Moment hierarchy for the transverse-field Ising antiferromagnet on a bond-depleted triangular lattice, J = (1, 1, 1, 1), h = 0.6

Spins 1/2 with Pauli matrices X, Y, Z sit on an infinite triangular lattice with 4/15 of its bonds removed. Its 2D cell has five sites (A1, A2, B, C1, C2), and B(1,0) is B shifted by (1,0) cells. Each cell's eleven bonds form four symmetry classes:
class 1, J₁ = 1: A1–B, A1–B(1,0), A2–B, A2–B(1,0) (making one-dimensional strands)
class 2, J₂ = 1: A1–C1, A1–C1(1,0), A2–C2(0,−1), A2–C2(1,−1) (making chains)
class 3, J₃ = 1: C1–C2, C1–C2(−1,0) (making chains)
class 4, J₄ = 1: A1–A2 (making dimers)
H = Σ J ZᵢZⱼ − h Σ Xᵢ counts each bond once, with h = 0.6. Bound the ground-state energy per site, e.

Bounds and proved ranges are rounded outwards (lower ends down, upper ends up), and a tiny safety margin can shift even round values. Gaps and percentages come from the printed numbers.

Let z₁, z₂, z₃, z₄ be the means of ⟨ZZ⟩ over each class and x(A), x(B), x(C) those of ⟨X⟩ over each letter's sites. Then e = 0.8 z₁ + 0.8 z₂ + 0.4 z₃ + 0.2 z₄ − 0.24 x(A) − 0.12 x(B) − 0.24 x(C). A site's X term anticommutes with its half of its bonds, of norm 2.5 at an A site, 2 at a B site and 2 at a C site. Their squares add, so e ≥ −(2/5)√(0.6² + 2.5²) − (1/5)√(0.6² + 2²) − (2/5)√(0.6² + 2²) ≥ −2.2813.

Any state bounds e from above. These repeat a unit along the given cell vectors, perhaps with commuting or disjoint gates on top, so that interval arithmetic can evaluate them on the infinite lattice.
optimized unit | repeated by | e ≤
ten unentangled spins | (1,0) (1,−2) | −1.8509
ten spins with 22 commuting gates exp(−iθSᶻSᶻ), one a bond, in local axes | (1,0) (1,−2) | −1.8511
two 10-site clusters | (2,0) (1,−2) | −1.8510
two 10-site clusters joined by four 4-site and one 2-site gate | (2,0) (1,−2) | −1.8511

The matrix ⟨P†Q⟩ over any list of operators is positive semidefinite in every state. A ground state averaged over symmetries keeps its energy, so entries can be equated under translations and 4 point operations, and many vanish or coincide by spin symmetries and time reversal. Optimizing over the remaining entries, or moments, is a semidefinite program, whose dual certificate is verified in interval arithmetic. Lists are centred on A1, B and C1, with 1 included, and reach is the sum of an operator's sites' distances from the centre, in bonds. For example, with A1, B, C1, A2 as sites 0 to 3, the matrix's real part includes
P \ Q | Z₀ | Z₁ | Z₂ | Z₃ | iY₀
Z₀ | 1 | z₁ | z₂ | z₄ | x(A)
Z₁ | z₁ | 1 | ⟨Z₁Z₂⟩ | z₁ | 0
Z₂ | z₂ | ⟨Z₁Z₂⟩ | 1 | ⟨Z₂Z₃⟩ | 0
Z₃ | z₄ | z₁ | ⟨Z₂Z₃⟩ | 1 | 0
iY₀ | x(A) | 0 | 0 | 0 | 1

rung | operators added (how many at each centre) | moments | e ≥ | relative gap to −1.8511 | seconds
1 | X, Y, Z to reach 1 (18+15+15); H's own bond strings to reach 1 (5+4+4) | 60 | −1.8647 | 0.73% | <0.1
2 | X, Y, Z to reach 3 (84+75+93); H's own bond strings to reach 4 (23+18+22) | 507 | −1.8582 | 0.38% | 0.3
3 | other Pauli strings on bonds to reach 2 (56+48+32) | 1243 | −1.8515 | 0.022% | 1
4 | H's own bond strings to reach 8 (89+68+89); other Pauli strings on bonds to reach 4 (184+144+176) | 4140 | −1.8513 | 0.011% | 27

Starting from rung 3's −1.8515, each group of operators is either dropped or extended by one shell, and the extensions' gains were used to choose rung 4:
operators | e ≥ if dropped | next reach (how many) | moments | e ≥ if extended
X, Y, Z | −1.8520 | 4 (147+123+147) | 1872 | −1.8515
H's own bond strings | −1.8518 | 5 (43+38+45) | 1574 | −1.8514
other Pauli strings on bonds | −1.8582 | 3 (152+144+144) | 2727 | −1.8513

Rung 4 raises the −2.2813 found by hand to −1.8513, with a separate certificate that isn't printed. So −1.8513 ≤ e ≤ −1.8511. Diagonalizing 10 sites with periods (2,0) (1,−1) gives an uncertified −1.5686, which the upper bound rules out for the infinite lattice. Minimizing and maximizing a mean under rung 3 and e ≤ −1.8511 bounds it too.
symmetry-averaged mean | rung 4, uncertified | best trial state | proved range
z₁ | −0.968 | −0.969 | −0.974 to −0.961
z₂ | −0.969 | −0.969 | −0.974 to −0.962
z₃ | −0.977 | −0.977 | not run
z₄ | 0.960 | 0.960 | not run
x(A) | 0.200 | 0.199 | not run
x(B) | 0.153 | 0.152 | not run
x(C) | 0.152 | 0.151 | 0.134 to 0.174
ZZ on A1–C2 (2 steps) | 0.968 | not run | 0.962 to 0.974
ZZ on A1–A1(1,0) (2 steps) | 0.960 | not run | 0.950 to 0.969
ZZ on A1–A2(0,1) (3 steps) | −0.960 | not run | −0.969 to −0.949
ZZ on A1–C1(1,−1) (3 steps) | 0.968 | not run | not run
ZZ on A1–B(0,1) (4 steps) | 0.968 | not run | not run

At other values of h, rung 3 and a state with commuting gates, its repeating unit and angles chosen afresh for each row, give these bounds, beside some of the rung's uncertified means:
h | e ≥ | e ≤ | relative gap | x(A) | x(B) | x(C) | ZZ on A1–C2
0 | −1.8001 | −1.7999 | 0.011% | 0.00 | 0.00 | 0.00 | 1.00
0.2 | −1.8057 | −1.8056 | 0.0055% | 0.07 | 0.05 | 0.05 | 1.00
0.4 | −1.8228 | −1.8226 | 0.011% | 0.13 | 0.10 | 0.10 | 0.99
0.8 | −1.8920 | −1.8910 | 0.053% | 0.27 | 0.21 | 0.21 | 0.94
1 | −1.9449 | −1.9425 | 0.12% | 0.34 | 0.27 | 0.27 | 0.91
1.4 | −2.0887 | −2.0812 | 0.36% | 0.47 | 0.40 | 0.39 | 0.81